Traces of powers of H for eight Pauli strings on three qubits

Each site has a spin ½ with Pauli matrices X, Y, Z, and a string is a product of these. From symmetries and four moments of the spectrum, bound the lowest eigenvalue E₀ of
  (a) H = −2Z₁ + 3X₂ − Z₁X₂ + 3Z₁X₃ + Z₁Z₃ − X₂Y₃ + 3Z₂Y₃ + 2X₁Y₂X₃
  (b) H = −Z₁ − 2X₂ + 3Z₁X₂ + 3Z₁X₃ − Z₁Z₃ + X₂Y₃ + 4Z₂Y₃ − X₁Y₂X₃

Bounds are rounded outwards (lower ones down, upper ones up). Percentages come from the rounded numbers as printed.

(a) Let τ be the trace divided by 8, which picks out the constant term. Then τ(H) = 0 and τ(H²) = 4 + 9 + 1 + 9 + 1 + 1 + 9 + 4 = 38. The commuting pairs give
  2(−2Z₁)(3X₂) = −12Z₁X₂
  2(−2Z₁)(−Z₁X₂) = 4X₂
  2(−2Z₁)(3Z₁X₃) = −12X₃
  2(−2Z₁)(Z₁Z₃) = −4Z₃
  2(−2Z₁)(−X₂Y₃) = 4Z₁X₂Y₃
  2(−2Z₁)(3Z₂Y₃) = −12Z₁Z₂Y₃
  2(3X₂)(−Z₁X₂) = −6Z₁
  2(3X₂)(3Z₁X₃) = 18Z₁X₂X₃
  2(3X₂)(Z₁Z₃) = 6Z₁X₂Z₃
  2(3X₂)(−X₂Y₃) = −6Y₃
  2(−Z₁X₂)(3Z₁X₃) = −6X₂X₃
  2(−Z₁X₂)(Z₁Z₃) = −2X₂Z₃
  2(−Z₁X₂)(−X₂Y₃) = 2Z₁Y₃
  2(−Z₁X₂)(2X₁Y₂X₃) = 4Y₁Z₂X₃
  2(Z₁Z₃)(2X₁Y₂X₃) = −4Y₁Y₂Y₃
  2(−X₂Y₃)(2X₁Y₂X₃) = −4X₁Z₂Z₃
  2(3Z₂Y₃)(2X₁Y₂X₃) = −12X₁X₂Z₃
so H² = 38 − 12Z₁X₂ + 4X₂ − 12X₃ − 4Z₃ + 4Z₁X₂Y₃ − 12Z₁Z₂Y₃ − 6Z₁ + 18Z₁X₂X₃ + 6Z₁X₂Z₃ − 6Y₃ − 6X₂X₃ − 2X₂Z₃ + 2Z₁Y₃ + 4Y₁Z₂X₃ − 4Y₁Y₂Y₃ − 4X₁Z₂Z₃ − 12X₁X₂Z₃. Pairing equal strings, τ(H³) = −2·(−6) + 3·4 + 12 = 36 and τ(H⁴) = 38² + 12² + 4² + 12² + 4² + 4² + 12² + 6² + 18² + 6² + 6² + 6² + 2² + 2² + 4² + 4² + 4² + 12² = 2592.

By Samuelson's inequality, a value taken by a fraction w of a list is within √(variance·(1/w − 1)) of its mean. With w = 1/8, E₀ ≥ −√(38·7) = −√266 ≥ −16.3096.

The same inequality holds for the spectrum of (H − 5/2)². For (H − a)², the mean is τ(H²) + a² and the variance is τ(H⁴) − τ(H²)² − 4aτ(H³) + 4a²τ(H²). Here the mean is 38 + 25/4 = 177/4 and the variance is 2592 − 1444 − 360 + 950 = 1738. So (E₀ − 5/2)² ≤ 177/4 + √(1738·7) = 177/4 + √12166, and E₀ ≥ −9.9318.

The best mixed state proportional to (H − b)² has as its energy the lower root of τ(H²)x² − τ(H³)x − τ(H²)². From 38x² − 36x − 1444 = 0, E₀ ≤ −5.7089. To do better, take the state (unnormalized, with Z = 1 on ↑):
  (4 − 4i)|↑↑↑⟩ − 7|↑↑↓⟩ + (−5 + i)|↑↓↑⟩ + (6 − 3i)|↑↓↓⟩ + (2 + i)|↓↑↑⟩ + (1 − i)|↓↑↓⟩ + (−2 + 2i)|↓↓↑⟩ − 2|↓↓↓⟩ on sites 1, 2 and 3, with ⟨Z₁⟩ = 7/9, ⟨X₂⟩ = −140/171, ⟨Z₁X₂⟩ = −124/171, ⟨Z₁X₃⟩ = −44/57, ⟨Z₁Z₃⟩ = −43/171, ⟨X₂Y₃⟩ = 14/57, ⟨Z₂Y₃⟩ = −88/171, ⟨X₁Y₂X₃⟩ = −4/9
This gives ⟨H⟩ = −2·(7/9) + 3·(−140/171) + 124/171 + 3·(−44/57) − 43/171 − 14/57 + 3·(−88/171) + 2·(−4/9) = −1459/171 ≤ −8.5321.

Hence −9.9318 ≤ E₀ ≤ −8.5321, a gap of 16% of the trial energy's depth below the spectrum's mean (at 0). Numerically (uncertified) E₀ ≈ −8.5845, so the lower bound has 96% of the slack.

(b) Here τ(H²) = 1 + 4 + 9 + 9 + 1 + 1 + 16 + 1 = 42. The commuting pairs give
  2(−Z₁)(−2X₂) = 4Z₁X₂
  2(−Z₁)(3Z₁X₂) = −6X₂
  2(−Z₁)(3Z₁X₃) = −6X₃
  2(−Z₁)(−Z₁Z₃) = 2Z₃
  2(−Z₁)(X₂Y₃) = −2Z₁X₂Y₃
  2(−Z₁)(4Z₂Y₃) = −8Z₁Z₂Y₃
  2(−2X₂)(3Z₁X₂) = −12Z₁
  2(−2X₂)(3Z₁X₃) = −12Z₁X₂X₃
  2(−2X₂)(−Z₁Z₃) = 4Z₁X₂Z₃
  2(−2X₂)(X₂Y₃) = −4Y₃
  2(3Z₁X₂)(3Z₁X₃) = 18X₂X₃
  2(3Z₁X₂)(−Z₁Z₃) = −6X₂Z₃
  2(3Z₁X₂)(X₂Y₃) = 6Z₁Y₃
  2(3Z₁X₂)(−X₁Y₂X₃) = 6Y₁Z₂X₃
  2(−Z₁Z₃)(−X₁Y₂X₃) = −2Y₁Y₂Y₃
  2(X₂Y₃)(−X₁Y₂X₃) = −2X₁Z₂Z₃
  2(4Z₂Y₃)(−X₁Y₂X₃) = 8X₁X₂Z₃
so H² = 42 + 4Z₁X₂ − 6X₂ − 6X₃ + 2Z₃ − 2Z₁X₂Y₃ − 8Z₁Z₂Y₃ − 12Z₁ − 12Z₁X₂X₃ + 4Z₁X₂Z₃ − 4Y₃ + 18X₂X₃ − 6X₂Z₃ + 6Z₁Y₃ + 6Y₁Z₂X₃ − 2Y₁Y₂Y₃ − 2X₁Z₂Z₃ + 8X₁X₂Z₃. Pairing equal strings, τ(H³) = 12 − 2·(−6) + 3·4 = 36 and τ(H⁴) = 42² + 4² + 6² + 6² + 2² + 2² + 8² + 12² + 12² + 4² + 4² + 18² + 6² + 6² + 6² + 2² + 2² + 8² = 2748.

With w = 1/8, E₀ ≥ −√(42·7) = −7√6 ≥ −17.1465.

The same inequality holds for the spectrum of (H − 2)². Here the mean is 42 + 4 = 46 and the variance is 2748 − 1764 − 288 + 672 = 1368. So (E₀ − 2)² ≤ 46 + √(1368·7) = 46 + 6√266, and E₀ ≥ −9.9941.

From 42x² − 36x − 1764 = 0, E₀ ≤ −6.0663. To do better, take the state:
  −2i|↑↑↑⟩ + (1 + 3i)|↑↓↑⟩ − 2|↑↓↓⟩ + (4 + 4i)|↓↑↑⟩ + 7|↓↑↓⟩ + (4 + i)|↓↓↑⟩ + (6 + 2i)|↓↓↓⟩ on sites 1, 2 and 3, with ⟨Z₁⟩ = −10/13, ⟨X₂⟩ = 28/39, ⟨Z₁X₂⟩ = −34/39, ⟨Z₁X₃⟩ = −28/39, ⟨Z₁Z₃⟩ = 25/78, ⟨X₂Y₃⟩ = −9/26, ⟨Z₂Y₃⟩ = −6/13, ⟨X₁Y₂X₃⟩ = 41/78
This gives ⟨H⟩ = 10/13 − 2·(28/39) + 3·(−34/39) + 3·(−28/39) − 25/78 − 9/26 + 4·(−6/13) − 41/78 = −661/78 ≤ −8.4743.

Hence −9.9941 ≤ E₀ ≤ −8.4743, a gap of 18% of the trial energy's depth below the spectrum's mean (at 0). Numerically E₀ ≈ −8.5106, so the lower bound has 98% of the slack.